Ground-state energy of a 2:1 mixture of point ions with Z = 1 and 5 in 3 dimensions

Classical point ions of the species P and Q, with charges Z = 1 and 5, fill space in the proportions 2:1. The pair energy is Z_i Z_j/r. A rigid background of charge density −1 neutralizes them, so a formula unit takes the volume 7. Bound E₀, the infimum of the energy per formula unit P₂Q over all periodic arrangements, with any cell.

Bounds are rounded outwards (lower ones down, upper ones up). Gaps and other differences come from the printed bounds.

Spread each charge over a ball of radius a. That can only lower the repulsions, and the smeared system's field energy is nonnegative. Undoing the self-energy and the change in the background's attraction leaves −3Z²/(5a) − 2πZa²/5 per particle (Onsager, Lieb and Narnhofer). With one radius for all, the best volume is ΣZ²/ΣZ = 27/7, so a = 0.9729 and E₀ ≥ −24.978 (bounds use the unrounded a). It's better to let each cover just the background that it neutralizes, which gives −0.9Z²/a:
species | a | bound per particle | number
P | 0.62035 | −1.450793 | 2
Q | 1.0608 | −21.210719 | 1
The sum is E₀ ≥ −24.1124.

Neutral crystals can coexist as thick slabs, and their energies add. The table gives Ewald energies per particle. It has the pure crystals and the best compounds tried (overall or for this composition), whose free parameters are tuned within a range.
formula | structure type | if unmixed | change | value, at most
P | bcc | – | – | −1.444230
Q | bcc | – | – | −21.114781
PQ | rock salt | −11.279506 | 0.0034 | −11.276112
P₂Q | AlB₂ (c/a = 1.03) | −8.001080 | −0.024 | −8.025538
P₂Q | MoSi₂ (c/a = 2.2) | −8.001080 | 0.060 | −7.940970
P₂Q | MgCu₂ | −8.001080 | 0.13 | −7.871416
P₅Q | CaCu₅ (c/a = 0.75) | −4.722655 | 0.0015 | −4.721158
P₁₃Q | NaZn₁₃ | −2.849269 | −0.0060 | −2.855262
The lowest combination with the right composition is P₂Q, with E ≤ −24.07661. Here P₂Q is P6/mmm with a = 1.988 and c/a = 1.028, Q at (0, 0, 0), P at (1/3, 2/3, 1/2). This state is 0.03579 above the better smearing bound. Overlaps account (from unrounded values) for 0.6% (P–P), 18.9% (P–Q) and 4.8% (Q–Q), and field energy for the rest.

More generally, replace each pair energy by a smooth h_ij(r) that is no larger. If the matrix of Fourier transforms ĥ_ij(k) is positive semidefinite, the sum of h over all pairs and self-pairs is a sum of squares over k, so keeping k = 0 alone gives E₀ ≥ [Σ n_i n_j ∫(h_ij − v_ij)/7 − Σ n_i h_ii(0)]/2, where n = 2, 1 and v_ij is the true pair energy. A semidefinite program takes h_ij as a Gaussian-smoothed pair energy plus a polynomial in r² times a Gaussian, and interval arithmetic verifies it. Its dual is the relaxed optimum, a set of neighbour shells (uncertified, and counted only above 0.02 neighbours) that no crystal need have. The uniform balls aren't among these functions, which is why a low degree can do worse. The table has the nearest shell of each kind of pair. Gaps are relative to the size of the upper bound.
method | P around P | Q around P | Q around Q | lower bound | gap | seconds (per Gaussian width)
one radius | – | – | – | −24.978 | 3.7% | –
own radii | – | – | – | −24.1124 | 0.15% | –
degree 3 | 10.3 at 1.20 | 4.2 at 1.61 | 13.1 at 2.04 | −24.197 | 0.50% | 0.8
degree 7 | 2.68 at 1.12 | 6.57 at 1.56 | 8.07 at 2.00 | −24.0957 | 0.079% | 1.1
degree 15 | 3.38 at 1.13 | 5.95 at 1.55 | 7.88 at 1.98 | −24.08160 | 0.021% | 1.3
degree 25 | 3.48 at 1.13 | 5.9 at 1.55 | 7.91 at 1.98 | −24.08134 | 0.020% | 2.8
So −24.08134 ≤ E₀ ≤ −24.07661. For comparison, P₂Q has 3 P around P at 1.15, 6 Q around P at 1.54 and 6 Q around Q at 1.99.

Do the species mix? For one species with Z = 1 at density 1, the same method proves an energy ε of at least −1.4481065 per particle. By scaling, a fully separated state, whatever its crystals, has E ≥ Σ n Z^(5/3) ε ≥ −24.06766, and the pure crystals above give E ≤ −24.00324. The combination above is lower, so mixing saves between 0.00895 and 0.0781 per formula unit.